Bounds on ground-state correlations in the extended Hubbard model on a chain with four-rings and five sites per cell at n = 1/2

Spin-½ electrons move on an infinite one-dimensional lattice with sites A, B, C, D and E in each cell. Each cell's bonds, with the far end's cell offset in brackets, are of two types:
  α: A–C, B–C, E–A(1), E–B(1)
  β: A–D, B–D, D–E, D–C(1)
Coordination numbers are 3 for A, B, C and E, and 4 for D.

  H = Σ_bonds [−t T_ij + V n_i n_j] + Σ_sites U d_i,

with T_ij = Σ_σ (c†_iσ c_jσ + h.c.), n_i = n_i↑ + n_i↓ and d_i = n_i↑ n_i↓. Here t = 1, V = 2 and U = 2. There are n = 1/2 electrons per site, or 5/2 per cell, and e is the ground-state energy per site. What can be proved about ⟨d(E0)⟩ and ⟨n(D0)⟩ and about other local means, in any ground state averaged over the translations and point symmetries of H? Sites are named by position, so B1 is site B of cell 1.

Bounds and proved ranges are rounded outwards (lower ends down, upper ends up). Percentages and ratios come from the printed numbers.

Averaging also over spin rotations changes none of the means bounded here. The state's expectation values (moments) have the given density, and obey four more kinds of constraint. Minimizing and maximizing a mean over all symmetric moments that do so is a semidefinite program, whose dual certifies the range.

Positivity: ⟨O†O⟩ ≥ 0 for every O on one bond, and for all linear combinations of the following. Operators are taken from windows: those of radius 0 to 3, counted in bonds, around the sites D0 E0 A1 B1 C1 hold 5, 8, 12 and 15 sites. The largest supplies c_i; b_i. That of radius 0 supplies S_i; {n_i, n_i²}; c_i c_i; c†_i c_j; c_i c_j; ñ_i c_j; S_i c_j; c†_i c_j c_j; S_i S_j; S_i c_l; ñ_i c_l; S_i b_j. Here a pair i, j is a bond; l is two bonds from i; ñ_i = n_i − 1; b_iσ = (2n_i,−σ − 1)c_iσ; S is the spin. Adjoints and all spin components are included. Positivity is also imposed for all O on the sites A0 B0 C0, A0 B0 D0, A0 C0 D0 and A0 D0 E0. These involve 723 moments and give e ≥ −0.6543.

Energy: a ground state lies below every trial state. Uncorrelated sites, filled at random so as to minimize just the on-site terms, have energy 0.8. A Hartree–Fock state in a doubled cell (local spins up to 0.29, a net spin of 0.05 per site, densities that differ by up to 0.87 on equivalent sites) gives e ≤ −0.4863. Matrix-product states of bond dimension 16, 40 and 100 give e ≤ −0.5270, −0.5596 and −0.5612. So the moments' energy is held below −0.5612.

Stationarity: ⟨[H, O]⟩ = 0 for every number-conserving O. A search among O of low degree gave twelve independent equations with no new moments, raising the bound to −0.6534. An example follows.
O = Σ_σ c†_iσ c_jσ − h.c., with i = D0, j = A0, gives after merging equivalent terms
  −2⟨n(A0)⟩ + 2⟨n(D0)⟩ − ⟨T(A0,B0)⟩ − 2⟨T(A0,E0)⟩ + 2⟨T(C0,D0)⟩ + 2⟨n(A0) T(B0,D0)⟩ − 4⟨n(C0) T(A0,D0)⟩ + 4⟨n(A0) T(D0,E0)⟩ = 0.
From the best trial state's unrounded means these terms are about −0.936, 1.258, −0.843, −0.215, 0.391, 0.396, −1.070 and 1.020, with sum 0.001. Without stationarity, the moments found at the lowest and highest ⟨d(E0)⟩ make it 0.38 and −0.34.

Stability: the state is a ground state of H − μN for some chemical potential μ, so ⟨O†[H − μN, O]⟩ ≥ 0. This is imposed for linear combinations of one-site operators from the window of radius 0. Since μ is unknown, they have to conserve N. For Hermitian O it is the sum rule ⟨[O, [H, O]]⟩ ≥ 0, and with X_ij = Σ_σ (c†_iσ c_jσ + h.c.) n_i,−σ:
  O = d(E0) gives ⟨X(E0,D0)⟩ + 2⟨X(E0,A1)⟩ ≥ 0;
  O = n(E0) gives ⟨T(D0,E0)⟩ + 2⟨T(E0,A1)⟩ ≥ 0.

The table has the proved ranges as constraints are added, and then as some are weakened again.
constraints | ⟨d(E0)⟩ | ⟨n(D0)⟩ | seconds
single bonds and energy | 0.000 to 0.227 | 0.000 to 1.820 | <0.1
positivity and energy | 0.000 to 0.134 | 0.155 to 1.051 | 5
+ stationarity | 0.014 to 0.123 | 0.229 to 0.887 | 5
+ stability | 0.014 to 0.123 | 0.229 to 0.887 | 6
all four, with the mean-field ceiling −0.4863 | 0.006 to 0.147 | 0.121 to 0.989 | 5
no energy ceiling | 0.000 to 0.308 | 0.000 to 1.757 | 5
no energy ceiling and no stability | 0.000 to 0.308 | 0.000 to 1.758 | 4
For ⟨d(E0)⟩, stationarity narrows the range by 19%. With no ceiling it is 2.8 times as wide. For ⟨n(D0)⟩, stationarity narrows the range by 27%. With no ceiling it is 2.7 times as wide.

With all constraints, and P_ij = c†_i↑ c†_i↓ c_j↓ c_j↑ + h.c., the proved ranges are these, beside uncertified values.
mean | bonds apart | proved range | best trial state | mean field
⟨n(D0)⟩ | 0 | 0.229 to 0.887 | 0.629 | 0.251
⟨n(E0)⟩ | 0 | 0.403 to 0.568 | 0.468 | 0.562
⟨d(E0)⟩ | 0 | 0.014 to 0.123 | 0.034 | 0.086
⟨d(D0)⟩ | 0 | 0.000 to 0.292 | 0.126 | 0.018
⟨T(D0,E0)⟩ | 1 | 0.358 to 0.867 | 0.668 | 0.459
⟨T(E0,A1)⟩ | 1 | 0.382 to 0.854 | 0.677 | 0.816
⟨T(E0,C1)⟩ | 2 | 0.256 to 0.938 | 0.843 | 0.625
⟨T(D0,A1)⟩ | 2 | −0.022 to 0.504 | 0.195 | 0.395
⟨S(D0)·S(E0)⟩ | 1 | −0.103 to 0.009 | −0.043 | −0.021
⟨S(E0)·S(A1)⟩ | 1 | −0.088 to −0.002 | −0.041 | −0.065
⟨S(D0)·S(A1)⟩ | 2 | −0.154 to 0.056 | −0.004 | −0.018
⟨n(D0) n(E0)⟩ | 1 | 0.030 to 0.221 | 0.151 | 0.091
⟨n(E0) n(A1)⟩ | 1 | 0.031 to 0.183 | 0.105 | 0.153
⟨n(E0) n(C1)⟩ | 2 | 0.125 to 0.521 | 0.212 | 0.343
⟨n(D0) n(A1)⟩ | 2 | 0.118 to 0.578 | 0.364 | 0.141
⟨P(E0,A1)⟩ | 1 | −0.071 to 0.133 | 0.044 | 0.083

The sign of the spin correlation is antiferromagnetic for ⟨S(E0)·S(A1)⟩, and left open for ⟨S(D0)·S(E0)⟩ and ⟨S(D0)·S(A1)⟩. The ranges exclude none of the mean-field values. The energy itself is known to 6.8% of the 1.3612 gained over the uncorrelated sites: −0.6534 ≤ e ≤ −0.5612.